Young-diagram inequalities for an SU(3) strip with three sites, three pentagons and two hexagons per cell

For each n ∈ ℤ, the sites aₙ, bₙ and cₙ have three states (colours), P swaps two sites, and

H = Σₙ [P(aₙ, bₙ) + P(cₙ, aₙ₊₂) + P(aₙ, aₙ₊₁) + P(bₙ, cₙ) + P(bₙ, cₙ₊₁)].

Bound the ground-state energy per cell, e, in exact rationals.

Bounds are rounded outwards (lower ones down, upper ones up), but values after ≈ are rounded to the nearest. The gap and percentages come from the printed bounds.

Averaged over n, let x = ⟨P(aₙ, bₙ) + P(cₙ, aₙ₊₂)⟩/2, y = ⟨P(aₙ, aₙ₊₁)⟩, z = ⟨P(bₙ, cₙ)⟩ and u = ⟨P(bₙ, cₙ₊₁)⟩, so that e = 2x + y + z + u. A block here is two groups of sites, with one coupling inside each and one between them. The sum P(A) of all swaps in a group equals Σ(column − row) over the boxes of its Young diagram, which has at most three rows and is written by row lengths. The swaps across are P(A; B) = P(A ∪ B) − P(A) − P(B), and α⊗β → γ gives the diagrams of A, B and A ∪ B. A block's lowest level, averaged over its images under the lattice's symmetries, is a linear inequality on the means, and a linear program combines these.

Single bonds give x ≥ −1, y ≥ −1, z ≥ −1 and u ≥ −1, so e ≥ −2 − 1 − 1 − 1 = −5. Such blocks of three gain nothing in x, y, z and u alone.

Blocks of four sites:
- P(c₁, a₂, b₃; a₃) is least for [21]⊗[1] → [211], at −2 − 0 = −2, so 2x + y ≥ −2 (the last optimum had −3).
- P(a₁, b₂, a₃; a₂) is least for [21]⊗[1] → [211], at −2 − 0 = −2, so x + 2y ≥ −2 (was −3).
- P(a₁, c₁, c₂; b₁) is least for [21]⊗[1] → [211], at −2 − 0 = −2, so x + z + u ≥ −2 (was −3).
Then e = (1/3)(2x + y) + (1/3)(x + 2y) + (x + z + u) ≥ −2/3 − 2/3 − 2 = −10/3 ≈ −3.3333. An optimal point is x = −2/3, y = −2/3, z = −1, u = −1/3.

Blocks of five sites:
- P(c₁, a₂, b₃, a₄; a₃) is least for [22]⊗[1] → [221], at −2 − 0 = −2, tied with [31]⊗[1] → [311], so x + y ≥ −1 (was −4/3).
Then e = (x + y) + (x + z + u) ≥ −1 − 2 = −3. An optimal point is x = 0, y = −1, z = −1, u = −1. Such blocks of six gain nothing in x, y, z and u alone.

All two-group blocks of up to six among nine consecutive sites (ordered a₁, b₁, c₁, a₂, …), with 17 unknowns, stay at −3.

From above, take products of antisymmetrized blocks. A swap is −1 inside one, and between blocks its mean is the chance of equal colours. Periods of 1, 2, 3 and 4 cells were searched.
- Single sites, repeated every two cells: give colour 1 to a₁, b₂, colour 2 to b₁, a₂ and colour 3 to c₁, c₂. Then x = 0, y = 0, z = 0 and u = 0, so e ≤ 0.
- Pairs, repeated every two cells: antisymmetrize b₁c₁ in colours {1, 2} and b₂c₂ in colours {2, 3}; give colour 1 to a₂ and colour 3 to a₁. Then x = 0, y = 0, z = −1 and u = 1/4, so e ≤ −3/4 = −0.75.
- Up to three sites, repeated every cell: antisymmetrize a₁b₁c₁ in a singlet. Then x = (−1 + 1/3)/2 = −1/3, y = 1/3, z = −1 and u = 1/3, so e ≤ −1.

Numerically, weighted clusters of 9 sites certify e ≥ −2.827 (0.8 s for the best cluster tried), and a matrix-product state of bond dimension 32 certifies e ≤ −2.010 (6 s). The gap between the rational bounds −3 and −1 is 2.00, about 54% of the best upper bound's depth below the infinite-temperature energy of 5/3.

The matrix-product state has x = −0.450, y = −0.252, z = −0.660 and u = −0.200 (uncertified).

With coupling J on the u bonds, e = 2x + y + z + Ju. The inequalities above give:

J | optimal x, y, z, u | e ≥
0 to 1 | −1, 0, −1, 0 | −3
1 to 4 | 0, −1, −1, −1 | −2 − J